Bounding H² instead of H: eight Pauli strings on four qubits

Each site has a spin ½ with Pauli matrices X, Y, Z, and a string is a product of these. Enclose the lowest eigenvalue E₀ of
  (a) H = −Z₁Z₂ − Z₁X₃ + Y₁X₃ + X₁Y₃ − 2X₁X₄ − Y₃Y₄ + 3Z₁Y₂X₄ − 3Z₁Y₂Z₄
  (b) H = −2Z₁Z₂ − Z₁X₃ − 2Y₁X₃ − X₁Y₃ − X₁X₄ + Y₃Y₄ + 2Z₁Y₂X₄ − 3Z₁Y₂Z₄
  (c) H = −Z₁Z₂ − Z₁X₃ + Y₁X₃ + X₁Y₃ + 2X₁X₄ + 2Y₃Y₄ + Z₁Y₂X₄ + 2Z₁Y₂Z₄

Bounds are rounded outwards (lower ones down, upper ones up). Percentages come from the rounded numbers as printed.

(a) A sum Σ aP of mutually anticommuting strings squares to Σ a², so it is at least −√(Σ a²). Splitting the terms into such groups,
  −Z₁Z₂ + X₁Y₃ + 3Z₁Y₂X₄ − 3Z₁Y₂Z₄ ≥ −√(1 + 1 + 9 + 9) = −2√5
  −Z₁X₃ + Y₁X₃ − 2X₁X₄ − Y₃Y₄ ≥ −√(1 + 1 + 4 + 1) = −√7
and E₀ ≥ −2√5 − √7 ≥ −7.1179.

In H², only commuting pairs leave cross terms:
  2(−Z₁Z₂)(−Z₁X₃) = 2Z₂X₃
  2(−Z₁Z₂)(−Y₃Y₄) = 2Z₁Z₂Y₃Y₄
  2(−Z₁X₃)(X₁Y₃) = 2Y₁Z₃
  2(−Z₁X₃)(3Z₁Y₂X₄) = −6Y₂X₃X₄
  2(−Z₁X₃)(−3Z₁Y₂Z₄) = 6Y₂X₃Z₄
  2(Y₁X₃)(X₁Y₃) = 2Z₁Z₃
  2(X₁Y₃)(−2X₁X₄) = −4Y₃X₄
  2(X₁Y₃)(−Y₃Y₄) = −2X₁Y₄
  2(−2X₁X₄)(−3Z₁Y₂Z₄) = −12Y₁Y₂Y₄
So H² = 27 + 2Z₂X₃ + 2Z₁Z₂Y₃Y₄ + 2Y₁Z₃ − 6Y₂X₃X₄ + 6Y₂X₃Z₄ + 2Z₁Z₃ − 4Y₃X₄ − 2X₁Y₄ − 12Y₁Y₂Y₄.

Grouping again,
  2Z₂X₃ + 2Z₁Z₃ − 6Y₂X₃X₄ + 6Y₂X₃Z₄ − 12Y₁Y₂Y₄ ≤ √(4 + 4 + 36 + 36 + 144) = 4√14
  −4Y₃X₄ − 2X₁Y₄ + 2Z₁Z₂Y₃Y₄ ≤ √(16 + 4 + 4) = 2√6
  2Y₁Z₃ ≤ 2
Thus H² ≤ 29 + 2√6 + 4√14 and E₀ ≥ −6.9904.

For an upper bound, take these blocks side by side (unnormalized, with Z = 1 on ↑):
  (2 + 3i)|↑↑↑⟩ + 6|↑↑↓⟩ + (−1 − 2i)|↑↓↑⟩ + (1 − 5i)|↑↓↓⟩ + (3 + i)|↓↑↑⟩ + i|↓↑↓⟩ − 3i|↓↓↑⟩ − 2|↓↓↓⟩ on sites 1, 2 and 4, with ⟨X₁⟩ = 1/4, ⟨Y₁⟩ = −2/13, ⟨Z₁⟩ = 7/13, ⟨Y₄⟩ = −7/26, ⟨X₁X₄⟩ = 19/26, ⟨Z₁Z₂⟩ = 5/26, ⟨Z₁Y₂X₄⟩ = −27/52, ⟨Z₁Y₂Z₄⟩ = 10/13
  3|↑⟩ + (2 − 2i)|↓⟩ on site 3, with ⟨X₃⟩ = 12/17, ⟨Y₃⟩ = −12/17
A term's mean is the product of its parts' means in the blocks. This gives ⟨H⟩ = −5/26 − (7/13)·(12/17) + (−2/13)·(12/17) + (1/4)·(−12/17) − 2·(19/26) − (−12/17)·(−7/26) + 3·(−27/52) − 3·(10/13) = −5635/884 ≤ −6.3744.

Hence −6.9904 ≤ E₀ ≤ −6.3744, a gap of 9.7% of the trial energy's depth below the spectrum's mean (at 0). Numerically (uncertified) E₀ ≈ −6.6574, so the lower bound has 54% of the slack.

(b) Grouping the terms,
  −2Z₁Z₂ − X₁Y₃ + 2Z₁Y₂X₄ − 3Z₁Y₂Z₄ ≥ −√(4 + 1 + 4 + 9) = −3√2
  −Z₁X₃ − 2Y₁X₃ − X₁X₄ + Y₃Y₄ ≥ −√(1 + 4 + 1 + 1) = −√7
and E₀ ≥ −3√2 − √7 ≥ −6.8884.

The cross terms are
  2(−2Z₁Z₂)(−Z₁X₃) = 4Z₂X₃
  2(−2Z₁Z₂)(Y₃Y₄) = −4Z₁Z₂Y₃Y₄
  2(−Z₁X₃)(−X₁Y₃) = −2Y₁Z₃
  2(−Z₁X₃)(2Z₁Y₂X₄) = −4Y₂X₃X₄
  2(−Z₁X₃)(−3Z₁Y₂Z₄) = 6Y₂X₃Z₄
  2(−2Y₁X₃)(−X₁Y₃) = 4Z₁Z₃
  2(−X₁Y₃)(−X₁X₄) = 2Y₃X₄
  2(−X₁Y₃)(Y₃Y₄) = −2X₁Y₄
  2(−X₁X₄)(−3Z₁Y₂Z₄) = −6Y₁Y₂Y₄
So H² = 25 + 4Z₂X₃ − 4Z₁Z₂Y₃Y₄ − 2Y₁Z₃ − 4Y₂X₃X₄ + 6Y₂X₃Z₄ + 4Z₁Z₃ + 2Y₃X₄ − 2X₁Y₄ − 6Y₁Y₂Y₄.

Grouping again,
  4Z₂X₃ + 4Z₁Z₃ − 4Y₂X₃X₄ + 6Y₂X₃Z₄ − 6Y₁Y₂Y₄ ≤ √(16 + 16 + 16 + 36 + 36) = 2√30
  2Y₃X₄ − 2X₁Y₄ − 4Z₁Z₂Y₃Y₄ ≤ √(4 + 4 + 16) = 2√6
  −2Y₁Z₃ ≤ 2
Thus H² ≤ 27 + 2√6 + 2√30 and E₀ ≥ −6.5463.

For an upper bound, take these blocks side by side:
  −6i|↑↑↑⟩ + 7|↑↑↓⟩ + (2 − 2i)|↑↓↑⟩ + (−2 − 4i)|↑↓↓⟩ + 3|↓↑↑⟩ − |↓↑↓⟩ − 2i|↓↓↑⟩ + 2|↓↓↓⟩ on sites 1, 2 and 4, with ⟨X₁⟩ = −14/131, ⟨Y₁⟩ = 44/131, ⟨Z₁⟩ = 95/131, ⟨Y₄⟩ = 68/131, ⟨X₁X₄⟩ = 66/131, ⟨Z₁Z₂⟩ = 55/131, ⟨Z₁Y₂X₄⟩ = −56/131, ⟨Z₁Y₂Z₄⟩ = 92/131
  2|↑⟩ + (2 − i)|↓⟩ on site 3, with ⟨X₃⟩ = 8/9, ⟨Y₃⟩ = −4/9
This gives ⟨H⟩ = −2·(55/131) − (95/131)·(8/9) − 2·(44/131)·(8/9) − (−14/131)·(−4/9) − 66/131 + (−4/9)·(68/131) + 2·(−56/131) − 3·(92/131) = −6868/1179 ≤ −5.8252.

Hence −6.5463 ≤ E₀ ≤ −5.8252, a gap of 12% of the trial energy's depth below the spectrum's mean (at 0). Numerically E₀ ≈ −6.2450, so the upper bound has 58% of the slack.

(c) Grouping the terms,
  −Z₁Z₂ + X₁Y₃ + Z₁Y₂X₄ + 2Z₁Y₂Z₄ ≥ −√(1 + 1 + 1 + 4) = −√7
  −Z₁X₃ + Y₁X₃ + 2X₁X₄ + 2Y₃Y₄ ≥ −√(1 + 1 + 4 + 4) = −√10
and E₀ ≥ −√7 − √10 ≥ −5.8081.

The cross terms are
  2(−Z₁Z₂)(−Z₁X₃) = 2Z₂X₃
  2(−Z₁Z₂)(2Y₃Y₄) = −4Z₁Z₂Y₃Y₄
  2(−Z₁X₃)(X₁Y₃) = 2Y₁Z₃
  2(−Z₁X₃)(Z₁Y₂X₄) = −2Y₂X₃X₄
  2(−Z₁X₃)(2Z₁Y₂Z₄) = −4Y₂X₃Z₄
  2(Y₁X₃)(X₁Y₃) = 2Z₁Z₃
  2(X₁Y₃)(2X₁X₄) = 4Y₃X₄
  2(X₁Y₃)(2Y₃Y₄) = 4X₁Y₄
  2(2X₁X₄)(2Z₁Y₂Z₄) = −8Y₁Y₂Y₄
So H² = 17 + 2Z₂X₃ − 4Z₁Z₂Y₃Y₄ + 2Y₁Z₃ − 2Y₂X₃X₄ − 4Y₂X₃Z₄ + 2Z₁Z₃ + 4Y₃X₄ + 4X₁Y₄ − 8Y₁Y₂Y₄.

Grouping again,
  2Z₂X₃ + 4Y₃X₄ − 4Z₁Z₂Y₃Y₄ ≤ √(4 + 16 + 16) = 6
  2Z₁Z₃ − 2Y₂X₃X₄ − 4Y₂X₃Z₄ + 4X₁Y₄ − 8Y₁Y₂Y₄ ≤ √(4 + 4 + 16 + 16 + 64) = 2√26
  2Y₁Z₃ ≤ 2
Thus H² ≤ 25 + 2√26 and E₀ ≥ −5.9328. Here squaring loses, and the first bound stands.

For an upper bound, take these blocks side by side:
  (1 + 6i)|↑↑↑⟩ − 6|↑↑↓⟩ + (3 + 2i)|↑↓↑⟩ + (−1 − 3i)|↑↓↓⟩ + (3 + 2i)|↓↑↑⟩ + (−1 − 3i)|↓↑↓⟩ + (1 + 6i)|↓↓↑⟩ − 6|↓↓↓⟩ on sites 1, 2 and 4, with ⟨X₁⟩ = 7/16, ⟨Y₁⟩ = ⟨Z₁⟩ = 0, ⟨Y₄⟩ = 29/48, ⟨X₁X₄⟩ = −37/48, ⟨Z₁Z₂⟩ = 25/48, ⟨Z₁Y₂X₄⟩ = −3/16, ⟨Z₁Y₂Z₄⟩ = −17/24
  |↑⟩ − i|↓⟩ on site 3, with ⟨X₃⟩ = 0, ⟨Y₃⟩ = −1
This gives ⟨H⟩ = −25/48 + (7/16)·(−1) + 2·(−37/48) + 2·(−1)·(29/48) − 3/16 + 2·(−17/24) = −85/16 = −5.3125.

Hence −5.8081 ≤ E₀ ≤ −5.3125, a gap of 9.3% of the trial energy's depth below the spectrum's mean (at 0). Numerically E₀ ≈ −5.6056, so the upper bound has 59% of the slack.